Using the spin of an open shell in a 2-RDM bound: 5 electrons in 5 orbitals of the radical cation of acrylamide with its C2–C3 bond stretched to 2.10 Å

C₃H₅NO⁺, the radical cation of acrylamide (SMILES C=CC(N)=O, with its heavy atoms numbered from the left), with its C2–C3 bond stretched from 1.56 to 2.10 Å. Bond lengths in Å: C3–N 1.31; C3–O 1.20. We keep 5 electrons in 5 localized ROHF/6-31G orbitals of the doublet, and freeze the other 32. Filled in the mean field: 1 = π(C3–O), 2 = σ(C2–C3–O). Half filled: 3 = sp(C2) + p(O). Empty: 4 = σ*(C2–C3), 5 = π*(N–C3–O).

H = Σ h_pq E_pq + ½ Σ (pq|rs)(E_pq E_rs − δ_qr E_ps), where E_pq = a_p†a_q + b_p†b_q, and a and b annihilate up and down electrons. Our bounds are for this finite model, defined by these rounded integrals, with h_pq = h_qp, (pq|rs) = (qp|rs) = (rs|pq) and all others zero. Repulsion integrals under 2 were replaced by their mean field. All energies are in millihartree.
h11 = −2874, h22 = −2506, h33 = −2592, h44 = −1596, h55 = −2030, h12 = 1, h14 = 2, h15 = −190, h23 = 373, h24 = 188, h34 = 229, h35 = 4, h45 = 3
(11|11) = 693, (11|22) = 399, (11|33) = 577, (11|44) = 284, (11|55) = 445, (22|22) = 519, (22|33) = 411, (22|44) = 451, (22|55) = 441, (33|33) = 594, (33|44) = 324, (33|55) = 392, (44|44) = 545, (44|55) = 352, (55|55) = 535
(12|12) = 13, (13|13) = 27, (14|14) = 4, (15|15) = 98, (23|23) = 108, (24|24) = 108, (25|25) = 31, (34|34) = 56, (35|35) = 10, (45|45) = 17
(11|14) = −2, (11|15) = 132, (11|23) = −142, (11|24) = −37, (11|34) = −91, (11|35) = −2, (22|15) = −25, (22|23) = 31, (22|24) = −79, (22|34) = −31, (33|15) = 103, (33|23) = −132, (33|24) = −11, (33|34) = −76, (33|35) = −2, (44|15) = −36, (44|23) = 81, (44|24) = 16, (44|34) = 51, (55|15) = −41, (55|23) = −7, (55|24) = −107, (55|34) = −63
(12|13) = −12, (12|25) = −11, (12|35) = −10, (12|45) = 11, (13|14) = −6, (13|25) = −8, (13|35) = 11, (14|25) = 9, (14|45) = −6, (15|23) = −72, (15|24) = 37, (15|34) = −18, (23|24) = −9, (23|34) = 46, (24|34) = 54, (25|35) = 8, (25|45) = −21, (35|45) = −9

How cheaply can we narrow the window on the energy E of the lowest doublet, and how much comes from its spin alone? The variational 2-RDM (two-electron reduced density matrix) lower bound, or bootstrap, is a semidefinite program. Its unknowns are the one- and two-body moments (expectation values), and it minimizes ⟨H⟩ under conditions that the true state meets. The moments that it finds, the minimizer, need not be those of any state. They can be taken real, and averaged over spin rotations. For an open shell, averaging over rotations makes the program smaller but the bound weaker. We start with the sum rules ⟨N⟩ = 5, ⟨E_pq N⟩ = 5⟨E_pq⟩ and ⟨S²⟩ = ¾, and with ⟨O†O⟩ ≥ 0 for every O that removes two electrons (the P condition), adds two (Q) or moves one (G). Our plan from the start is to take the state with Sz = S in place of the average over rotations. In the first step we compare that with some cheap conditions, and then we set a target for the gap. At each later step we try further conditions, going on to larger ones, up to a limit, if none gains much. We shortlist them by their results, and from that list keep the cheapest that meets the target, or else the cheapest that gains at least half as much as the best.

For orbital 1, say, α1 = a1†a1, β1 = b1†b1, α1′ = 1 − α1, n1 = E11, m1 = 2 − n1, q1 = n1 − 1, S1 is its spin, and z1, s1 and d1 project on zero, single and double occupation. A configuration lists the number of electrons in each orbital. The upper bound comes from a trial state, here the lowest doublet eigenvector, at −8776.555. Its main configurations, with their weights rounded down, are 22100 91.9%, 11201 2.1%, 21110 1.4%, 21200 0.96%, 20120 0.76%, 22010 0.67%. Numbers are computed in floating point unless they are called proved. Proved bounds are rounded outwards. Unproved energies and gains can be off by 1 in their last digit, as we round them so that they add up. Working uses the printed numbers, an expectation value given without working uses the unrounded moments, and a 0 may be a small number rounded.

Step 1. P, Q and G give −8786.958, which leaves a gap of 10.403. We show a few of the moments, rounded, in units of 10⁻⁴. We mostly pick ones that differ a lot from the trial state's, or that a test below depends on.
moment | meaning | trial state | minimizer
z2 | σ(C2–C3–O) empty | 88 | 223
m2n4 | holes in σ(C2–C3–O) times electrons in σ*(C2–C3) | 545 | 826
S1·S3 | spin correlation of π(C3–O) and orbital 3 | 16 | 77
S2·S3 | spin correlation of σ(C2–C3–O) and orbital 3 | −100 | −138
S2·S5 | spin correlation of σ(C2–C3–O) and π*(N–C3–O) | 31 | 87
E32 | an electron from σ(C2–C3–O) to orbital 3 | −1240 | −1282
E42² | a pair from σ(C2–C3–O) to σ*(C2–C3) | −1692 | −2199
Against the trial state, the minimizer changes the terms of H that move no electrons by +14.61. Among the others, it saves most on moving a pair from σ(C2–C3–O) to σ*(C2–C3) (−5.48), then an electron from σ(C2–C3–O) to orbital 3 (−3.59), then two electrons from π(C3–O) and σ(C2–C3–O) to orbital 3 and π*(N–C3–O) (−3.32).

In this step we search separately for inequalities that involve the total spin, and reserve up to two numbered tests for them, even if other kinds of test promise more. To find the other numbered tests, we scan thousands of simple inequalities and equations at the minimizer, and pick a few that it breaks, favouring short ones with a large estimated gain.

(1) Let T = S1 + S5, the spin of π(C3–O) and π*(N–C3–O), and R = S − T. They must couple to spin ½, so T·S = ½(S² + T² − R²) is 0 if T² = 0, and otherwise has these ranges: T² = ¾, −¼ to ¾; T² = 2, −½ to 1. So T² − T·S ≥ 0.
⟨T·R⟩ = ⟨S1·S2 + S1·S3 + S1·S4 + S2·S5 + S3·S5 + S4·S5⟩ = −73 + 77 + 36 + 87 + (−28) + 5 = 104
With T·S = T² + T·R, ⟨T² − T·S⟩ = ⟨−T·R⟩ = −104, which is impossible. The trial state gives 23.7. Mixing in 104/127.7 ≈ 81% of the trial state would repair it, so alone it can close at most that much of the gap.

(2) An odd number of electrons in σ(C2–C3–O), orbital 3 and σ*(C2–C3) leaves a net spin. With Y = m2 − q3 − n4 and T = S2 + S3 + S4, Y + 2Tz is odd, so its square is at least 1, and averaging over rotations gives 3Y² + 4T² ≥ 3.
⟨Y²⟩ = ⟨1 + m2 + n4 + 2 z2 − s3 + 2 d4 − 2 m2q3 − 2 m2n4 + 2 q3n4⟩ = 10000 + 719 + 542 + 2(223) − 9654 + 2(170) − 2(319) − 2(826) + 2(−36) = 31
⟨T²⟩ = ⟨¾ s2 + ¾ s3 + ¾ s4 + 2 S2·S3 + 2 S2·S4 + 2 S3·S4⟩ = ¾(273) + ¾(9654) + ¾(201) + 2(−138) + 2(−3) + 2(−41) = 7232
⟨3Y² + 4T² − 3⟩ = 3(31) + 4(7232) − 30000 = −979, which is impossible. The trial state gives 151.

(3) The spin of π*(N–C3–O) can couple to σ(C2–C3–O) only while that holds one electron, and S2·S5 is −¾ in a singlet and ¼ in a triplet. So S2·S5 ≤ ¼ s2.
⟨¼ s2 − S2·S5⟩ = ¼(273) − 87 = −18.75, which is impossible. The trial state gives 99.

Erdahl's T1 condition is ⟨O†O + OO†⟩ ≥ 0 for any sum O of products of three annihilators. The three-body terms cancel. T2 is like T1, but for products of a creator followed by two annihilators. Braces limit O to some orbitals. Three sets in braces give the orbitals for each of O's three factors. Doublet or quartet limits O to that spin. We can ask that a few orbitals have a positive reduced density matrix, with only the electron numbers and spins that the other orbitals can complete. Its higher moments are new unknowns, shared with any other condition on those orbitals.
A condition's cost is its number of Lagrange multipliers: one for an equation or inequality, and r(r + 1)/2 for each spin block with r rows, which makes 1000 for P, Q and G. Its least eigenvalue is that of its matrix at the current minimizer, in the moments' units, with a row for each distinct product of operators. Its gain is the rise in the bound when we add it and solve again. A density matrix has a row for each allowed state. Higher moments are chosen to make the least eigenvalue as large as possible, even where kept conditions share them.
Instead of averaging over rotations, we can take the member |ψ⟩ of the multiplet with Sz = S. Its up and down moments are then separate unknowns, the sum rules say that N↑ − 3, N↓ − 2 and S₊ = Σ a_p†b_p annihilate it, and each block has one change in Sz instead of one spin.
To search for good orbitals for a type of condition, we estimate the gains of many choices, solve with up to three of the most promising, and list the best. Other candidates may just take the orbitals of a numbered test. In all we solve with 17 conditions, and list 11.
condition | cost | least eigenvalue | gain
(1) alone | 1 | – | 0.600
(2) alone | 1 | – | 0.727
(1) for every choice of orbitals | 10 | – | 0.600
(2) for every choice of orbitals | 10 | – | 0.727
density matrix of {2,5} | 15 | −9.6 | 0.058
(3) for every choice of orbitals | 20 | – | 0.058
T2 on {2,3} | 39 | −18 | 0.022
quartet T2 on {1,2,3,4} | 300 | −80 | 1.264
quartet T2 on {1,4,5}†{1,3,4,5}{2,3,4,5} | 465 | −41 | 1.459
doublet T1 | 820 | −132 | 6.429
P, Q and G for Sz = S | 2795 | – | 7.400
Taking Sz = S gains most in this table, but we put a low cap on the others' cost. Adding all of T1 instead would gain 6.747 at a cost of 875. As planned, we take Sz = S from now on, and the gap falls to 3.003. We set a target of 0.3.

Step 2.
moment | meaning | trial state | minimizer
m1 | holes in π(C3–O) | 457 | 544
m1m2 | holes in π(C3–O) times holes in σ(C2–C3–O) | 271 | 380
m1n5 | holes in π(C3–O) times electrons in π*(N–C3–O) | 594 | 746
α1 − β1 | spin density of π(C3–O) | 0 | 24
α3 − β3 | spin density of orbital 3 | 9388 | 9342

The negative eigenvalues of the whole T1 matrix, over spin orbitals, add up to −554 in those units, with most weight on products of the orbitals 245 (16%), 125 (9%), 134 (8%) and 235 (7%). Those of T2 add up to −2786, led by 5†15 (4%), 1†24 (4%), 2†15 (4%) and 2†13 (4%).

(4) In a doublet, the spins of σ(C2–C3–O) and orbital 3 are correlated equally along every axis, since S2·S3 − 3 S2z S3z has spin 2, which can't couple ½ to ½.
⟨S2·S3 − 3 S2z S3z⟩ = ⟨½ α2′α3 − ½ β2′α3 − ½ α2′β3 − a2†b3†b2a3 + ½ β2′β3⟩ = ½(159) − ½(415) − ½(23) − 85 + ½(432) = −8.5, which is impossible.

(5) This tests the amplitude for moving an electron from σ(C2–C3–O) to σ*(C2–C3) with the T2 operators u = b1†a2b4, v = b5†a4b4 and w = b1†a4b4, writing (u,v) for ⟨u†v + vu†⟩.
(u,u) = ⟨β1′α2β4 + β1α2′β4′⟩ = ⟨α2′ − β1′α2′ + β1′β4 − α2′β4⟩ = 171 − 61 + 12 − 92 = 30
(v,v) = ⟨α4β4β5′ + α4′β4′β5⟩ = ⟨β5 + α4β4 − α4β5 − β4β5⟩ = 265 + 112 − 47 − 3 = 327
(w,w) = ⟨β1′α4β4 + β1α4′β4′⟩ = ⟨1 − β1′ − α4 − β4 + β1′α4 + β1′β4 + α4β4⟩ = 10000 − 284 − 364 − 132 + 59 + 12 + 112 = 9403
(u,v) = ⟨−a2†b5†b1a4⟩ = 4
(u,w) = ⟨−a4†a2 + a4†a2β1′ + a4†a2β4⟩ = −760 + 62 + 30 = −668
(v,w) = ⟨b5†b1 − b5†b1α4 − b5†b1β4⟩ = −699 − (−30) − 2 = −671
For O = 12u + 2v + w, (O,O) = 144(30) + 4(327) + 9403 + 48(4) + 24(−668) + 4(−671) = −3493, which is impossible. The trial state gives 1182.

(6) X = α1′ + β1′ − β5 takes integer values, so X(X − 1) ≥ 0.
⟨½X(X − 1)⟩ = ⟨β5 + α1′β1′ − α1′β5 − β1′β5⟩ = 265 + 97 − 105 − 264 = −7, which is impossible. The trial state gives 7.9. So alone it can close at most 7/14.9 ≈ 47% of the gap.

Spin-resolved P, Q and G count only the part of O|ψ⟩ whose spin equals its Sz = M ≥ 0. With O′ = [S₊, O] and O″ = [S₊, O′], its squared norm is ⟨O†O⟩ − ⟨O′†O′⟩/(2M + 2) + ⟨O″†O″⟩/(2(2M + 2)(2M + 3)). The quadrupole sum rules say that all two-body operators of spin 2 have zero expectation in a doublet.
We solve with 16 conditions, and list 12.
condition | cost | least eigenvalue | gain
(6) alone | 1 | – | 0.030
(6) for every choice of orbitals | 20 | – | 0.030
quadrupole sum rules | 55 | – | 0.309
T1 on {1,2,5} | 92 | −11 | 0.153
T2 on {1,2} | 116 | 129 | 0.000
(5) for every choice of orbitals | 120 | – | 0.093
density matrix of {1,2,5} | 205 | – | 0.424
T1 on {4}{1,5}{2,3,4} | 230 | −27 | 0.634
T2 on {2,3,4}†{1,5}{1,5} | 252 | −40 | 0.290
spin-resolved P | 380 | −25 | 0.059
spin-resolved Q | 380 | −11 | 0.119
spin-resolved G | 1600 | −36 | 0.564
We keep the density matrix of {1,2,5}, and the gap falls to 2.579.

Step 3.
moment | meaning | trial state | minimizer
m1 | holes in π(C3–O) | 457 | 545
m1m2 | holes in π(C3–O) times holes in σ(C2–C3–O) | 271 | 352
α1 − β1 | spin density of π(C3–O) | 0 | 31
α3 − β3 | spin density of orbital 3 | 9388 | 9342
E51 | an electron from π(C3–O) to π*(N–C3–O) | −1141 | −1191

The negative eigenvalues of T1 add up to −414, led by 245 (16%), 134 (9%), 125 (7%) and 235 (7%). Those of T2 add up to −1942, led by 1†24 (4%), 2†13 (4%), 5†15 (4%) and 3†25 (3%).

(7) In a doublet, the spins of orbital 3 and σ*(C2–C3) are correlated equally along every axis, since 3 S3z S4z − S3·S4 has spin 2, which can't couple ½ to ½.
⟨3 S3z S4z − S3·S4⟩ = ⟨½ α3α4 − ½ β3α4 − ½ α3β4 + a3†b4†b3a4 + ½ β3β4⟩ = ½(150) − ½(129) − ½(106) + 32 + ½(10) = −5.5, which is impossible.

(8) This tests the amplitude for moving an electron from σ(C2–C3–O) to σ*(C2–C3) with the T2 operators u = b1†a2b4, v = b1†a3b4, w = b1†a4b4 and x = b2†a1b4.
(u,u) = ⟨β1′α2β4 + β1α2′β4′⟩ = ⟨α2′ − β1′α2′ + β1′β4 − α2′β4⟩ = 37
(v,v) = ⟨β1′α3β4 + β1α3′β4′⟩ = ⟨1 − β1′ − α3 − β4 + β1′α3 + β1′β4 + α3β4⟩ = 184
(w,w) = ⟨β1′α4β4 + β1α4′β4′⟩ = ⟨1 − β1′ − α4 − β4 + β1′α4 + β1′β4 + α4β4⟩ = 9404
(x,x) = ⟨α1β2′β4 + α1′β2β4′⟩ = ⟨α1′ − α1′β2′ − α1′β4 + β2′β4⟩ = 219
(u,v) = ⟨−a3†a2 + a3†a2β1′ + a3†a2β4⟩ = 33
(u,w) = ⟨−a4†a2 + a4†a2β1′ + a4†a2β4⟩ = −653
(u,x) = ⟨−a2†b2†b1a1⟩ = −28
(v,w) = ⟨−a4†a3 + a4†a3β1′ + a4†a3β4⟩ = −901
(v,x) = ⟨−a3†b2†b1a1⟩ = 1
(w,x) = ⟨−a4†b2†b1a1⟩ = −11
For O = 10u + 3v + w + x, (O,O) = 100(37) + 9(184) + 9404 + 219 + 60(33) + 20(−653) + 20(−28) + 6(−901) + 6(1) + 2(−11) = −2083, which is impossible. The trial state gives 1130.

T2′ extends T2 by letting each of its two squares add its own single annihilators, on any of the same orbitals, to O.
We solve with 27 conditions, and list 12. From a long list like this one we also drop some at random, but never the best of all.
condition | cost | least eigenvalue | gain
quadrupole sum rules | 55 | – | 0.203
T1 on {2,4,5} | 92 | −7.3 | 0.033
T2 on {1,2} | 116 | 134 | 0.000
(8) for every choice of orbitals | 120 | – | 0.072
spin-resolved P | 380 | −14 | 0.046
spin-resolved Q | 380 | −12 | 0.109
T2 on {1,2}†{4}{1,2,3,4} | 462 | −21 | 0.115
T1 on {1,2,4,5} | 620 | −17 | 0.442
T2′ on {1,5}†{2,3,4}{2,3,4} | 1232 | −24 | 0.375
T2 on {2,3,4} | 1422 | −9.8 | 0.141
spin-resolved G | 1600 | −20 | 0.401
all of T1 | 2660 | −41 | 1.537
We keep all of T1, and the gap falls to 1.042.

Step 4.
moment | meaning | trial state | minimizer
m1 | holes in π(C3–O) | 457 | 500
n5 | electrons in π*(N–C3–O) | 469 | 507
α2 − β2 | spin density of σ(C2–C3–O) | 390 | 409
α3 − β3 | spin density of orbital 3 | 9388 | 9348
E51E32 | electrons from π(C3–O) to π*(N–C3–O) and from σ(C2–C3–O) to orbital 3 | 2034 | 2139
Against the trial state, the minimizer changes the terms of H that move no electrons by +3.72. Among the others, it saves most on moving two electrons from π(C3–O) and σ(C2–C3–O) to orbital 3 and π*(N–C3–O) (−1.40), then an electron from π(C3–O) to π*(N–C3–O) (−1.28), then a pair from π(C3–O) to π*(N–C3–O) (−0.64).

The whole T1 matrix has hardly any negative part. The negative eigenvalues of T2 add up to −118, led by 5†15 (14%), 1†15 (7%), 4†45 (5%) and 4†14 (4%).

We solve with 13 conditions, and list 11.
condition | cost | least eigenvalue | gain
quadrupole sum rules | 55 | – | 0.043
density matrix of {1,2,3} | 205 | – | 0.000
spin-resolved P | 380 | −0.34 | 0.003
spin-resolved Q | 380 | −0.46 | 0.012
T1 on {1,2,4,5} | 620 | 0.26 | 0.000
density matrices of {1,2,3}, {1,2,4}, {1,3,4} and {1,3,5} | 820 | – | 0.168
spin-resolved G | 1600 | −2.0 | 0.078
T2 on {1,2,4,5}†{1,2,5}{1,2,4,5} | 7740 | −1.6 | 0.004
T2 on {1,2,3,4,5}†{1,5}{1,3,4,5} | 7960 | −4.3 | 0.081
T2′ on {1,2,3,5} | 9912 | −3.4 | 0.134
T2 on {1,2,4,5}†{1,2,5}{1,3,4,5} | 14904 | −10 | 0.384
The last addition has cut the gain of T1 on {1,2,4,5} from 0.442 to 0.000. We keep T2 on {1,2,4,5}†{1,2,5}{1,3,4,5}, and the gap falls to 0.658.

Step 5.
moment | meaning | trial state | minimizer
m1 | holes in π(C3–O) | 457 | 486
n5 | electrons in π*(N–C3–O) | 469 | 493
α3 − β3 | spin density of orbital 3 | 9388 | 9364
α4 − β4 | spin density of σ*(C2–C3) | 209 | 220
E51E32 | electrons from π(C3–O) to π*(N–C3–O) and from σ(C2–C3–O) to orbital 3 | 2034 | 2099

The negative eigenvalues of T2 add up to −93, led by 5†15 (7%), 3†24 (6%), 2†23 (5%) and 2†33 (4%).

The Brillouin conditions are ⟨[H, E_pq]⟩ = 0, which holds in any eigenstate.
We solve with 11 conditions, and list 10.
condition | cost | least eigenvalue | gain
Brillouin conditions | 10 | – | 0.000
quadrupole sum rules | 55 | – | 0.027
density matrix of {2,3,4} | 205 | – | 0.036
spin-resolved P | 380 | −0.25 | 0.003
spin-resolved Q | 380 | −0.43 | 0.007
density matrices of {1,2,3}, {1,2,4}, {1,3,4} and {2,3,4} | 820 | – | 0.037
density matrices of {1,2,3}, {1,2,4}, {1,3,4} and {1,3,5} | 820 | – | 0.049
spin-resolved G | 1600 | −4.1 | 0.114
T2 on {1,2,3,5}†{1,2,3,5}{2,3,4,5} | 19196 | −5.1 | 0.120
all of T2 | 33350 | −8.8 | 0.617
The last addition has raised the gain of spin-resolved G from 0.078 to 0.114. We keep all of T2, and the gap falls to 0.041.

That meets the target. All three spin-resolved conditions and the quadrupole sum rules, in place of our additions, would leave 2.152. Leaving out each addition in turn would lose 0.000, 0.003, 0.000 and 0.617. So T2 on {1,2,4,5}†{1,2,5}{1,3,4,5}, the costliest that the target can spare, could now be dropped, which would save 14904 and leave a gap of 0.041. For comparison, P, Q and G for Sz = S would leave 1.042 with all of T1 at a cost of 2660, or 0.044 with all of T2′ at a cost of 36960.

For the conditions that we kept, the Lagrange multipliers write H as a constant plus terms with nonnegative expectation values (a sum-of-squares certificate, too long to print). Rounding them and the trial state, checking in exact arithmetic and rounding the result outwards proves −8776.596 ≤ E ≤ −8776.555.
Evaluating the certificate in the trial state shows where the remaining gap is, rounded so as to add up: 0.001 in P, 0.002 in all of T1 and 0.038 in all of T2. The other conditions have under 0.001 each.